Moment hierarchy for the spin-1/2 Heisenberg model on the star lattice, J = (1, 0.2)

Spins 1/2 sit on the infinite star lattice (3.12²). Its 2D cell has six sites (A1 to A6), and A6(0,−1) is A6 shifted by (0,−1) cells. Each cell's nine bonds form two symmetry classes:
class 1, J₁ = 1: A1–A2, A1–A3, A2–A3, A4–A5, A4–A6, A5–A6 (making triangles)
class 2, J₂ = 0.2: A1–A6(0,−1), A2–A4, A3–A5(−1,0) (making dimers)
H = Σ J Sᵢ·Sⱼ counts each bond once, with ħ = 1. Bound the ground-state energy per site, e.

Bounds and proved ranges are rounded outwards (lower ends down, upper ends up), and a tiny safety margin can shift even round values. Gaps and percentages come from the printed numbers.

Let c₁, c₂ be the means of ⟨S·S⟩ over each class. Then e = c₁ + 0.1 c₂. Adding angular momenta shows 2c₁ + c₂ ≥ −5/4 on a three-arm star (A1, A2, A3, A6(0,−1)) and 3c₁ ≥ −3/4 on a triangle (A1, A2, A3). Multiplying by 0.1 and 4/15 and summing gives e ≥ −0.3250.

Any state bounds e from above. These repeat a unit along the given cell vectors, perhaps with commuting or disjoint gates on top, so that interval arithmetic can evaluate them on the infinite lattice.
optimized unit | repeated by | e ≤
six unentangled spins | (1,0) (0,1) | −0.15 + 10⁻⁶
six spins with 9 commuting gates exp(−iθSᶻSᶻ), one a bond, in local axes | (1,0) (0,1) | −0.2635
one 12-site cluster | (1,0) (1,−2) | −0.2758
one 6-site cluster joined by one 4-site gate | (1,0) (0,1) | −0.2763

The matrix ⟨P†Q⟩ over any list of operators is positive semidefinite in every state. A ground state averaged over symmetries keeps its energy, so entries can be equated under translations and 12 point operations, and many vanish or coincide by spin symmetries and time reversal. Optimizing over the remaining entries, or moments, is a semidefinite program, whose dual certificate is verified in interval arithmetic. The list is centred on A1, with 1 included, and reach is the sum of an operator's sites' distances from the centre, in bonds. For example, with A1, A2, A6(0,−1) as sites 0 to 2, the matrix's real part, summed over components, includes
P \ Q | S₀ | S₁ | S₂ | iS₀×S₁ | iS₀×S₂
S₀ | 3/4 | c₁ | c₂ | −c₁ | −c₂
S₁ | c₁ | 3/4 | ⟨S₁·S₂⟩ | c₁ | 0
S₂ | c₂ | ⟨S₁·S₂⟩ | 3/4 | 0 | c₂
iS₀×S₁ | −c₁ | c₁ | 0 | 3/8 − (1/2)c₁ | (1/2)⟨S₁·S₂⟩
iS₀×S₂ | −c₂ | 0 | c₂ | (1/2)⟨S₁·S₂⟩ | 3/8 − (1/2)c₂

rung | operators added (how many) | moments | e ≥ | relative gap to −0.2763 | uncertified c₁, c₂ | seconds
1 | Sᵢ to reach 1 (4) | 3 | −0.4501 | 63% | −0.38, −0.75 | <0.1
2 | Sᵢ to reach 8 (81) | 99 | −0.4501 | 63% | −0.38, −0.75 | <0.1
3 | Sᵢ·Sⱼ on bonds to reach 14 (85) | 242 | −0.3165 | 15% | −0.25, −0.66 | 0.2
4 | Sᵢ×Sⱼ on bonds to reach 14 (85) | 525 | −0.2969 | 7.5% | −0.25, −0.47 | 0.9
5 | rank-2 SᵢSⱼ on bonds to reach 14 (85) | 525 | −0.2969 | 7.5% | −0.25, −0.47 | 1
6 | products of spins two steps apart to reach 5 (48) | 981 | −0.2882 | 4.3% | −0.25, −0.39 | 2
7 | three-spin products to reach 5 (40) | 1372 | −0.2845 | 3.0% | −0.25, −0.36 | 4
8 | Sᵢ·Sⱼ on bonds to reach 16 (110); Sᵢ×Sⱼ on bonds to reach 16 (110); rank-2 SᵢSⱼ on bonds to reach 16 (110); products of spins two steps apart to reach 14 (354); three-spin products to reach 15 (280) | 5474 | −0.2840 | 2.8% | −0.25, −0.36 | 130
Rank 2 is the symmetric traceless part of the tensor product, and pairs two steps apart get all three products. Three-spin products live on connected triples, as Sᵢ(Sⱼ·Sₖ) and Sᵢ·(Sⱼ×Sₖ). The levels of a two-arm star require c₁ + c₂ ≥ −1, but rungs 1 and 2 have −1.13 and −1.13. Rung 3 has −0.91.

Starting from rung 7's −0.2845, each group of operators is either dropped or extended by one shell, and the extensions' gains were used to choose rung 8:
operators | e ≥ if dropped | next reach (how many) | moments | e ≥ if extended
Sᵢ | −0.2849 | not run | – | –
Sᵢ·Sⱼ on bonds | −0.2848 | 15 (104) | 1431 | −0.2845
Sᵢ×Sⱼ on bonds | −0.2856 | 15 (104) | 1489 | −0.2845
rank-2 SᵢSⱼ on bonds | −0.2845 | 15 (104) | 1548 | −0.2845
products of spins two steps apart | −0.2847 | 6 (72) | 1516 | −0.2845
three-spin products | −0.2882 | 6 (64) | 1605 | −0.2844
Dropping three-spin products costs most, 0.0037 or 45% of that rung's gap. Adding Sᵢ·Sⱼ on bonds gained 0.1336 at first, but only 0.0003 of that is lost by dropping them now.

Rung 8 raises the −0.3250 worked out above to −0.2840, with a separate certificate that isn't printed. So −0.2840 ≤ e ≤ −0.2763, which is 0.1263 to 0.1340 below the unentangled state's −0.15. Diagonalizing 18 sites with periods (1,1) (1,−2) gives an uncertified −0.2804. Minimizing and maximizing a mean under rung 7 and e ≤ −0.2763 bounds it too.
symmetry-averaged mean | rung 8, uncertified | best trial state | proved range
c₁ | −0.248 | −0.249 | −0.251 to −0.231
c₂ | −0.357 | −0.278 | −0.447 to −0.262
S·S on A1–A4 (2 steps) | 0.063 | not run | −0.033 to 0.114
S·S on A1–A5 (3 steps) | −0.057 | not run | ≥ −0.302
S·S on A1–A2(0,−1) (3 steps) | −0.074 | not run | −0.185 to 0.192
S·S on A1–A2(−1,0) (4 steps) | 0.060 | not run | ≥ −0.180
S·S on A1–A1(0,1) (4 steps) | 0.032 | not run | not run

At other values of the spin S, rung 7 and a state with commuting gates, its repeating unit and angles chosen afresh for each row, give these bounds, beside the rung's uncertified means, all divided by S²:
S | e/S² ≥ | e/S² ≤ | relative gap | c₁ | c₂ | S·S on A1–A4
1 | −1.0162 | −0.8236 | 23% | −0.98 | −0.36 | 0.16
3/2 | −0.8616 | −0.7482 | 15% | −0.80 | −0.61 | 0.27
2 | −0.7897 | −0.7107 | 11% | −0.71 | −0.75 | 0.33
5/2 | −0.7487 | −0.6883 | 8.8% | −0.67 | −0.82 | 0.37
3 | −0.7222 | −0.6734 | 7.2% | −0.64 | −0.86 | 0.40